Moment hierarchy for the mixed-spin (2, 1/2) Heisenberg model on the two-sublattice diamond lattice

Spins 2 (A sites) and 1/2 (B sites) sit on the infinite diamond lattice. Its 3D cell has two sites (A, B), and B(1,0,0) is B shifted by (1,0,0) cells. Each cell's four bonds are equivalent, with J = 1: A–B, A–B(1,0,0), A–B(0,1,0), A–B(0,0,−1).
H = Σ J Sᵢ·Sⱼ counts each bond once, with ħ = 1. Bound the ground-state energy per site, e.

Bounds and proved ranges are rounded outwards (lower ends down, upper ends up). Gaps and percentages come from the printed numbers.

Let c be the mean of ⟨S·S⟩ over the bonds. Then e = 2c. Squares give a first bound. Their four-spin terms cancel by S×S = iS, and an unbonded pair is given its extreme S·S.
Let S be B's spin, and L the sum over A, A(−1,0,0), A(0,−1,0), A(0,0,1). For U = −9S − 0.5 L + iS×L and V = 4.5 + S·L,
  0 ≤ U†·U + V² = 81 + 34S·L + L².
On average S·L = 4c and L² ≤ 72, so 136c ≥ −153.
Multiplying by 1/68 gives e ≥ −2.2500.

Any state bounds e from above. These repeat a unit along the given cell vectors, perhaps with commuting or disjoint gates on top, so that interval arithmetic can evaluate them on the infinite lattice.
optimized unit | repeated by | e ≤
two unentangled spins | (1,0,0) (0,1,0) (0,0,1) | −2 + 10⁻⁶
two spins with 4 commuting gates exp(−iθSᶻSᶻ), one a bond, in local axes | (1,0,0) (0,1,0) (0,0,1) | −2.2098
two 9-site clusters | (2,1,1) (2,−1,2) (1,−1,−1) | −2.1163
two 9-site clusters joined by two 3-site and five 2-site gates | (2,1,1) (2,−1,2) (1,−1,−1) | −2.1710

The matrix ⟨P†Q⟩ over any list of operators is positive semidefinite in every state. A ground state averaged over symmetries keeps its energy, so entries can be equated under translations and 24 point operations, and many vanish or coincide by spin symmetries and time reversal. Optimizing over the remaining entries, or moments, is a semidefinite program, whose dual certificate is verified in interval arithmetic. Lists are centred on A and B, with 1 included, and reach is the sum of an operator's sites' distances from the centre, in bonds. For example, with A, B, B(1,0,0) as sites 0 to 2, the matrix's real part, summed over components, includes
P \ Q | S₀ | S₁ | S₂ | iS₀×S₁ | iS₀×S₂
S₀ | 6 | c | c | −c | −c
S₁ | c | 3/4 | ⟨S₁·S₂⟩ | c | 0
S₂ | c | ⟨S₁·S₂⟩ | 3/4 | 0 | c
iS₀×S₁ | −c | c | 0 | 3 − (1/2)c | 6⟨S₁·S₂⟩ − Re⟨(S₀·S₁)(S₀·S₂)⟩
iS₀×S₂ | −c | 0 | c | 6⟨S₁·S₂⟩ − Re⟨(S₀·S₁)(S₀·S₂)⟩ | 3 − (1/2)c

rung | operators added (how many at each centre) | moments | e ≥ | relative gap to −2.2098 | seconds
1 | Sᵢ to reach 1 (5+5) | 3 | −4.2427 | 92% | <0.1
2 | Sᵢ to reach 5 (147+147) | 74 | −4.2427 | 92% | 0.6
3 | Sᵢ·Sⱼ on bonds to reach 9 (220+220) | 226 | −2.5777 | 17% | 2
4 | Sᵢ×Sⱼ on bonds to reach 5 (52+52) | 294 | −2.3386 | 5.8% | 5
5 | rank-2 SᵢSⱼ on bonds to reach 7 (112+112) | 380 | −2.3386 | 5.8% | 5
6 | products of spins two steps apart to reach 2 (54+54) | 767 | −2.2274 | 0.80% | 8
7 | three-spin products to reach 3 (72+72) | 1110 | −2.2242 | 0.65% | 10
8 | Sᵢ·Sⱼ on bonds to reach 11 (368+368); Sᵢ×Sⱼ on bonds to reach 9 (220+220); rank-2 SᵢSⱼ on bonds to reach 11 (368+368); products of spins two steps apart to reach 4 (234+234) | 2821 | −2.2231 | 0.60% | 100
Rank 2 is the symmetric traceless part of the tensor product, and pairs two steps apart get all three products. Three-spin products live on connected triples, as Sᵢ(Sⱼ·Sₖ) and Sᵢ·(Sⱼ×Sₖ). The levels of a four-arm star require 4c ≥ −4.5, but rungs 1, 2, 3, 4 and 5 have −8.485, −8.485, −5.155, −4.677 and −4.677. Rung 6 has −4.455.

Starting from rung 7's −2.2242, each group of operators is either dropped or extended by one shell, and the extensions' gains were used to choose rung 8:
operators | e ≥ if dropped | next reach (how many) | moments | e ≥ if extended
Sᵢ | −2.2308 | 6 (239+239) | 1347 | −2.2241
Sᵢ·Sⱼ on bonds | −2.2244 | 11 (368+368) | 1321 | −2.2242
Sᵢ×Sⱼ on bonds | −2.2422 | 7 (112+112) | 1110 | −2.2237
rank-2 SᵢSⱼ on bonds | −2.2242 | 9 (220+220) | 1404 | −2.2242
products of spins two steps apart | −2.2273 | 4 (234+234) | 1708 | −2.2234
three-spin products | −2.2274 | 5 (120+120) | 1406 | −2.2240
Dropping Sᵢ×Sⱼ on bonds costs most, 0.018 or 125% of that rung's gap. Of the extensions that were run, that of products of spins two steps apart gains most, 0.0008 or 5.6% of that rung's gap. Adding Sᵢ·Sⱼ on bonds gained 1.665 at first, but only 0.0002 of that is lost by dropping them now.

Rung 8 raises the −2.2500 worked out above to −2.2231, with a separate certificate that isn't printed. So −2.2231 ≤ e ≤ −2.2098, which is 0.2098 to 0.2231 below the unentangled state's −2. Quantum Monte Carlo on 1024 sites at temperature 1/20 gives an uncertified −2.2203 ± 0.0005, 21% of the way from the lower bound to the upper. Minimizing and maximizing a mean under rung 7 and e ≤ −2.2098 bounds it too.
symmetry-averaged mean | rung 8, uncertified | proved range
S·S on A–A(1,0,0) (2 steps) | 3.876 | 3.780 to 3.939
S·S on A–B(1,1,0) (3 steps) | −0.895 | −0.963 to −0.814
S·S on A–B(−1,0,0) (3 steps) | −0.891 | −0.964 to −0.801
S·S on A–A(1,1,1) (4 steps) | 3.848 | 3.529 to 3.967
S·S on A–A(1,1,0) (4 steps) | 3.843 | 3.545 to 3.938 (valid, but the solve stopped short)